Free energy of the Blume–Capel model on a two-dimensional net with coordination 2 and 5

The infinite net has sites A, B and C in each cell (x,y). The bonds are A–C, A–C(0,−1), B–B(0,1), B–C, B–C(−1,0), B–C(0,−1) and their translates, where a bare letter means cell 0. Each site has a spin σ = +1, 0 or −1. The Boltzmann weight has a factor (3/4)^(σᵢσⱼ) for each bond. Z sums these weights on a box of N sites with free boundaries. Bound p = lim (ln Z)/N, which is −βf per site.

Bounds are rounded outwards (lower ones down, upper ones up). Gaps and percentages come from the printed numbers.

The best product state found is uniform. Its mean log weight is zero, so its entropy gives p ≥ 1.0986 (Gibbs–Bogoliubov).

Order the sites by y, then x, then letter, and write the weight as a product of one factor W per site, which depends on that site and on a few earlier ones, its shield. Summing over the last site turns its W into a number R(shield), and so on backwards, so each site multiplies Z by between min R and max R. Moving a positive factor from some sites in one W to their translates in another leaves p unchanged, and can make R more even. Each site is numbered 0, and its shield 1, 2, … is the first k of its list, but always includes those before the semicolon, with which it interacts.
A: C(0,−1); C(−1,0), B(0,−1), C(1,−1), B(1,−1), B(−1,0), C(2,−1)
B: C(−1,0), C(0,−1), B(0,−1); A, C(1,−1), B(1,−1), B(−1,0)
C: B, A; C(1,−1), B(1,−1), C(−1,0), C(2,−1), B(2,−1)
Shield states are listed up to reversing all spins.

With nothing moved, only the sites that interact with site 0 matter.
A: W = (3/4)^(σ₀σ₁), so R(+) = 3/4 + 1 + 4/3 = 37/12, R(0) = 3.
B: W = (3/4)^(σ₀σ₁ + σ₀σ₂ + σ₀σ₃), so R(+++) = 0.422 + 1 + 2.370 = 3.792, R(++0) = R(+0+) = R(0++) = 0.5625 + 1 + 1.7778 ≈ 3.340, R(+0−) = R(+−0) = R(0+−) = R(000) = 3 = 3.000, and otherwise R = 3.083.
C: W = (3/4)^(σ₀σ₁ + σ₀σ₂), so R(++) = 9/16 + 1 + 16/9 = 481/144, R(+0) = R(0+) = 3/4 + 1 + 4/3 = 37/12, R(+−) = R(00) = 3.
Hence, rounding outwards, 3 × 3.000 × 3 ≤ e^(3p) ≤ 37/12 × 3.793 × 481/144, and 1.098 ≤ p ≤ 1.222.

At k = 1, move factors from 1 of A to 0 of C and 2,3 of B to 0,1 of C.
A: W = (3/4)^(σ₀σ₁) · (31/32)^(σ₁²), so R(+) = 93/128 + 31/32 + 31/24 = 1147/384, R(0) = 3.
B: W = (3/4)^(σ₀σ₁ + σ₀σ₂ + σ₀σ₃) · (9/10)^(σ₂σ₃), so R(+++) = 3.413, R(++0) = R(+0+) = 3.340, R(++−) = R(+−+) = 0.8333 + 1.1111 + 1.4815 ≈ 3.426, R(+00) = R(0+0) = R(00+) = 3.083, R(+0−) = R(+−0) = R(000) = 3.000, R(+−−) = 1.200 + 0.900 + 0.675 = 2.775, R(0++) = 3.006, R(0+−) = 3.333.
C: W = (3/4)^(σ₀σ₁ + σ₀σ₂) · (32/31)^(σ₀²) · (10/9)^(σ₀σ₁), so R(++) = 0.645 + 1 + 1.652 = 3.297, R(+0) = 0.860 + 1 + 1.239 = 3.099, R(+−) = 1.147 + 1 + 0.929 = 3.076, R(0+) = 0.7742 + 1 + 1.3763 ≈ 3.151, R(00) = 2×1.0323 + 1 ≈ 3.065.
Hence, rounding outwards, 1147/384 × 2.775 × 3.064 ≤ e^(3p) ≤ 3 × 3.426 × 3.297, and 1.078 ≤ p ≤ 1.175.

At k = 4, move factors from 1 of A to 0 of C; 3 of B to 0 of B; 1 of B to 0 of C; 1,2 of B to 0,3 of C; 1,3 of B to 0,4 of C; 2,3 of B to 0,1 of C and 1,2 of C to 0,4 of B.
A: W = (3/4)^(σ₀σ₁) · (34/35)^(σ₁²), so R(0+++) = R(0++0) = R(0++−) = R(0+0+) = R(0+00) = R(0+0−) = R(0+−+) = R(0+−0) = R(0+−−) = R(00++) = R(00+0) = R(00+−) = R(000+) = R(0000) = 3, and otherwise R = 629/210.
B: W = (3/4)^(σ₀σ₁ + σ₀σ₂ + σ₀σ₃) · (36/35)^(σ₀² − σ₁² − σ₃²) · (20/21)^(σ₁σ₂) · (21/22)^(σ₁σ₃) · (15/16)^(σ₂σ₃) · (18/17)^(σ₀σ₄). The 41 sums run from R(+0++) = 0.553 + 0.902 + 1.558 = 3.013 to R(++0−) = 0.506 + 0.926 + 1.793 = 3.225.
C: W = (3/4)^(σ₀σ₁ + σ₀σ₂) · (35/34)^(σ₀²) · (36/35)^(σ₀²) · (21/20)^(σ₀σ₃) · (22/21)^(σ₀σ₄) · (16/15)^(σ₀σ₁) · (17/18)^(σ₁σ₂). The 41 sums run from R(0000) = 2×1.059 + 1 = 3.118 to R(+−++) = 1.3154 + 1.0588 + 0.9555 ≈ 3.330.
Hence, rounding outwards, 629/210 × 3.013 × 3.117 ≤ e^(3p) ≤ 3 × 3.225 × 3.330, and 1.112 ≤ p ≤ 1.158.

Next, arbitrary moved factors are optimized for each side separately, the lower one by a local search. The upper bound is then the Markov entropy decomposition, which replaces the entropy per site by that of a site given its shield. Gaps are relative to Δ = p − 1.0986, the gain over uniformly random states, which is 0.0356 at the midpoint of the best bounds.
k | shield states | p ≥ | p ≤ | gap/Δ | time
1 | 21 | 1.106 | 1.156 | 140% | 0.06 s
2 | 24 | 1.106 | 1.156 | 140% | 0.06 s
3 | 42 | 1.111 | 1.156 | 126% | 0.06 s
4 | 123 | 1.1303 | 1.1381 | 22% | 0.09 s
5 | 366 | 1.1322 | 1.1362 | 11% | 0.2 s
6 | 1,095 | 1.1335 | 1.1349 | 3.9% | 0.6 s
7 | 3,282 | 1.13375 | 1.13459 | 2.4% | 9 s

Adding C(1,−1) for A, A for B and B(1,−1) for C at k = 4 divides the gap by 5.8, while adding C(−1,0) for A at k = 2 doesn't change it to the digits shown. The Bethe approximation, 1.1365, lies 5.4% of Δ above the best upper bound. At k = 5, the upper bound is 1.222 with nothing moved, 1.1859 with one-site factors, 1.1366 with pairs and 1.1362 with triples, as with all factors.

The local distribution that attains the k = 7 upper bound has, uncertified, ⟨σᵢσⱼ⟩ = −0.126 and ⟨σᵢ²⟩ = 0.690, against 0 and 0.667 in the product state. With an added weight w^(σᵢ²) for each site, the bounds on p are these.
w | product state ≥ | k = 5 ≥ | k = 5 ≤
4/5 | 0.955 | 0.9844 | 0.9877
7/8 | 1.011 | 1.0424 | 1.0460
10/11 | 1.035 | 1.0677 | 1.0714
1 | 1.098 | 1.1322 | 1.1362
11/10 | 1.163 | 1.1987 | 1.2030
8/7 | 1.189 | 1.2259 | 1.2304
5/4 | 1.252 | 1.2909 | 1.2956